Rotating before bounding: the Majorana–Hubbard model on a graph of eight sites and eight bonds

The γᵢ are Hermitian, with γᵢγⱼ + γⱼγᵢ = 2δᵢⱼ, and act on 16 states, of both fermion parities. A string is a Hermitian product such as iγ₁γ₂, and squares to 1. Enclose the lowest eigenvalue E₀ of
  (a) H = iγ₁γ₂ + iγ₂γ₃ + iγ₃γ₄ + iγ₃γ₅ + iγ₄γ₆ + iγ₅γ₆ + iγ₆γ₇ + iγ₇γ₈ − γ₃γ₄γ₅γ₆
  (b) H = 3iγ₁γ₂ + iγ₂γ₃ + iγ₃γ₄ + iγ₃γ₅ − 2iγ₄γ₆ − 2iγ₅γ₆ + iγ₆γ₇ + iγ₇γ₈ − γ₃γ₄γ₅γ₆

Bounds, including intermediate ones, are rounded outwards (lower ones down, upper ones up). Percentages come from the rounded numbers as printed.

(a) A sum Σ aP of mutually anticommuting strings squares to Σ a², so it is at least −√(Σ a²). Splitting the terms into such groups,
  iγ₂γ₃ + iγ₃γ₄ + iγ₃γ₅ ≥ −√(1 + 1 + 1) = −√3
  iγ₄γ₆ + iγ₅γ₆ + iγ₆γ₇ ≥ −√(1 + 1 + 1) = −√3
  iγ₁γ₂ − γ₃γ₄γ₅γ₆ + iγ₇γ₈ ≥ −3 (term by term)
and E₀ ≥ −3 − 2√3 ≥ −6.4642.

A unitary U = exp(iθG/2) keeps the spectrum but changes this bound, so G and θ can be chosen to improve it. A string P that anticommutes with G becomes U†PU = cP + i·sPG, where c = cos θ and s = sin θ. G = iγ₃γ₆ with c = 0.6, s = −0.8 sends
  iγ₂γ₃ → (3i/5)γ₂γ₃ + (4i/5)γ₂γ₆, iγ₃γ₄ → (3i/5)γ₃γ₄ − (4i/5)γ₄γ₆, iγ₃γ₅ → (3i/5)γ₃γ₅ − (4i/5)γ₅γ₆, iγ₄γ₆ → (3i/5)γ₄γ₆ + (4i/5)γ₃γ₄, iγ₅γ₆ → (3i/5)γ₅γ₆ + (4i/5)γ₃γ₅, iγ₆γ₇ → (3i/5)γ₆γ₇ − (4i/5)γ₃γ₇
and gives H′ = iγ₁γ₂ + (3i/5)γ₂γ₃ + (4i/5)γ₂γ₆ + (7i/5)γ₃γ₄ − (i/5)γ₄γ₆ + (7i/5)γ₃γ₅ − (i/5)γ₅γ₆ + (3i/5)γ₆γ₇ − (4i/5)γ₃γ₇ + iγ₇γ₈ − γ₃γ₄γ₅γ₆.
G = iγ₁γ₆ with c = 0.6, s = 0.8 sends
  iγ₁γ₂ → (3i/5)γ₁γ₂ + (4i/5)γ₂γ₆, (4i/5)γ₂γ₆ → (12i/25)γ₂γ₆ − (16i/25)γ₁γ₂, −(i/5)γ₄γ₆ → −(3i/25)γ₄γ₆ + (4i/25)γ₁γ₄, −(i/5)γ₅γ₆ → −(3i/25)γ₅γ₆ + (4i/25)γ₁γ₅, (3i/5)γ₆γ₇ → (9i/25)γ₆γ₇ + (12i/25)γ₁γ₇, −γ₃γ₄γ₅γ₆ → −0.6γ₃γ₄γ₅γ₆ + 0.8γ₁γ₃γ₄γ₅
and gives H″ = −(i/25)γ₁γ₂ + (32i/25)γ₂γ₆ + (3i/5)γ₂γ₃ + (7i/5)γ₃γ₄ − (3i/25)γ₄γ₆ + (4i/25)γ₁γ₄ + (7i/5)γ₃γ₅ − (3i/25)γ₅γ₆ + (4i/25)γ₁γ₅ + (9i/25)γ₆γ₇ + (12i/25)γ₁γ₇ − (4i/5)γ₃γ₇ + iγ₇γ₈ − 0.6γ₃γ₄γ₅γ₆ + 0.8γ₁γ₃γ₄γ₅.

Grouping again,
  −(i/25)γ₁γ₂ + (4i/25)γ₁γ₄ + (4i/25)γ₁γ₅ ≥ −0.23
  (3i/5)γ₂γ₃ + (7i/5)γ₃γ₄ + (7i/5)γ₃γ₅ − (4i/5)γ₃γ₇ ≥ −2.219
  0.8γ₁γ₃γ₄γ₅ − (3i/25)γ₄γ₆ − (3i/25)γ₅γ₆ ≥ −0.818
  (32i/25)γ₂γ₆ − 0.6γ₃γ₄γ₅γ₆ + (9i/25)γ₆γ₇ ≥ −1.459
  (12i/25)γ₁γ₇ + iγ₇γ₈ ≥ −1.11
so E₀ ≥ −5.836.

For an upper bound, use the original H and start from the state with iγ₁γ₂ = iγ₃γ₅ = iγ₄γ₆ = iγ₇γ₈ = −1. Apply U in turn for
  G = iγ₄γ₇, c₁ = 24/25, s₁ = −7/25
  G = iγ₁γ₃, c₂ = 24/25, s₂ = −7/25
Only products of the fixed strings have nonzero means in the starting state, so ⟨iγ₁γ₂⟩ = ⟨iγ₃γ₅⟩ = −c₂ = −24/25, ⟨iγ₂γ₃⟩ = s₂ = −7/25, ⟨iγ₃γ₄⟩ = ⟨iγ₅γ₆⟩ = 0, ⟨iγ₄γ₆⟩ = ⟨iγ₇γ₈⟩ = −c₁ = −24/25, ⟨iγ₆γ₇⟩ = s₁ = −7/25, ⟨γ₃γ₄γ₅γ₆⟩ = c₁c₂ = 576/625. This gives ⟨H⟩ = −24/25 − 7/25 − 24/25 − 24/25 − 7/25 − 24/25 − 576/625 = −5.3216.

Hence −5.836 ≤ E₀ ≤ −5.3216, a gap of 9.7% of the trial energy's depth below the spectrum's mean (at 0). Numerically (uncertified) E₀ ≈ −5.3639, so the lower bound has 92% of the slack.

(b) Grouping the terms,
  3iγ₁γ₂ + iγ₂γ₃ ≥ −√(9 + 1) = −√10
  iγ₃γ₄ + iγ₃γ₅ ≥ −√(1 + 1) = −√2
  −2iγ₄γ₆ − 2iγ₅γ₆ + iγ₆γ₇ ≥ −√(4 + 4 + 1) = −3
  −γ₃γ₄γ₅γ₆ + iγ₇γ₈ ≥ −2 (term by term)
and E₀ ≥ −5 − √2 − √10 ≥ −9.5765.

G = iγ₃γ₆ with c = 0.96, s = −0.28 sends
  iγ₂γ₃ → (24i/25)γ₂γ₃ + (7i/25)γ₂γ₆, iγ₃γ₄ → (24i/25)γ₃γ₄ − (7i/25)γ₄γ₆, iγ₃γ₅ → (24i/25)γ₃γ₅ − (7i/25)γ₅γ₆, −2iγ₄γ₆ → −(48i/25)γ₄γ₆ − (14i/25)γ₃γ₄, −2iγ₅γ₆ → −(48i/25)γ₅γ₆ − (14i/25)γ₃γ₅, iγ₆γ₇ → (24i/25)γ₆γ₇ − (7i/25)γ₃γ₇
and gives H′ = 3iγ₁γ₂ + (24i/25)γ₂γ₃ + (7i/25)γ₂γ₆ + (2i/5)γ₃γ₄ − (11i/5)γ₄γ₆ + (2i/5)γ₃γ₅ − (11i/5)γ₅γ₆ + (24i/25)γ₆γ₇ − (7i/25)γ₃γ₇ + iγ₇γ₈ − γ₃γ₄γ₅γ₆.
G = iγ₃γ₆ with c = 0.96, s = −0.28 sends
  (24i/25)γ₂γ₃ → (576i/625)γ₂γ₃ + (168i/625)γ₂γ₆, (7i/25)γ₂γ₆ → (168i/625)γ₂γ₆ − (49i/625)γ₂γ₃, (2i/5)γ₃γ₄ → (48i/125)γ₃γ₄ − (14i/125)γ₄γ₆, −(11i/5)γ₄γ₆ → −(264i/125)γ₄γ₆ − (77i/125)γ₃γ₄, (2i/5)γ₃γ₅ → (48i/125)γ₃γ₅ − (14i/125)γ₅γ₆, −(11i/5)γ₅γ₆ → −(264i/125)γ₅γ₆ − (77i/125)γ₃γ₅, (24i/25)γ₆γ₇ → (576i/625)γ₆γ₇ − (168i/625)γ₃γ₇, −(7i/25)γ₃γ₇ → −(168i/625)γ₃γ₇ − (49i/625)γ₆γ₇
and gives H″ = 3iγ₁γ₂ + (527i/625)γ₂γ₃ + (336i/625)γ₂γ₆ − (29i/125)γ₃γ₄ − (278i/125)γ₄γ₆ − (29i/125)γ₃γ₅ − (278i/125)γ₅γ₆ + (527i/625)γ₆γ₇ − (336i/625)γ₃γ₇ + iγ₇γ₈ − γ₃γ₄γ₅γ₆.

Grouping again,
  3iγ₁γ₂ + (527i/625)γ₂γ₃ ≥ −3.117
  −(29i/125)γ₃γ₄ − (29i/125)γ₃γ₅ ≥ −0.329
  (336i/625)γ₂γ₆ − (278i/125)γ₄γ₆ − (278i/125)γ₅γ₆ + (527i/625)γ₆γ₇ ≥ −3.301
  −γ₃γ₄γ₅γ₆ ≥ −1
  −(336i/625)γ₃γ₇ + iγ₇γ₈ ≥ −1.136
so E₀ ≥ −8.883.

For an upper bound, use the original H and start from the state with iγ₁γ₂ = iγ₃γ₄ = iγ₇γ₈ = −1, iγ₅γ₆ = 1. Apply U in turn for
  G = iγ₄γ₅, c₁ = 24/25, s₁ = −7/25
  G = iγ₅γ₇, c₂ = 24/25, s₂ = 7/25
  G = iγ₁γ₃, c₃ = 40/41, s₃ = −9/41
Then ⟨iγ₁γ₂⟩ = −c₃ = −40/41, ⟨iγ₂γ₃⟩ = s₃ = −9/41, ⟨iγ₃γ₄⟩ = −c₁c₃ = −192/205, ⟨iγ₃γ₅⟩ = −s₁c₂c₃ = 1344/5125, ⟨iγ₄γ₆⟩ = −s₁ = 7/25, ⟨iγ₅γ₆⟩ = c₁c₂ = 576/625, ⟨iγ₆γ₇⟩ = −c₁s₂ = −168/625, ⟨iγ₇γ₈⟩ = −c₂ = −24/25, ⟨γ₃γ₄γ₅γ₆⟩ = c₂c₃ = 192/205. This gives ⟨H⟩ = 3·(−40/41) − 9/41 − 192/205 + 1344/5125 − 2·(7/25) − 2·(576/625) − 168/625 − 24/25 − 192/205 = −8599/1025 ≤ −8.3892.

Hence −8.883 ≤ E₀ ≤ −8.3892, a gap of 5.9% of the trial energy's depth below the spectrum's mean (at 0). Numerically E₀ ≈ −8.4003, so the lower bound has 98% of the slack.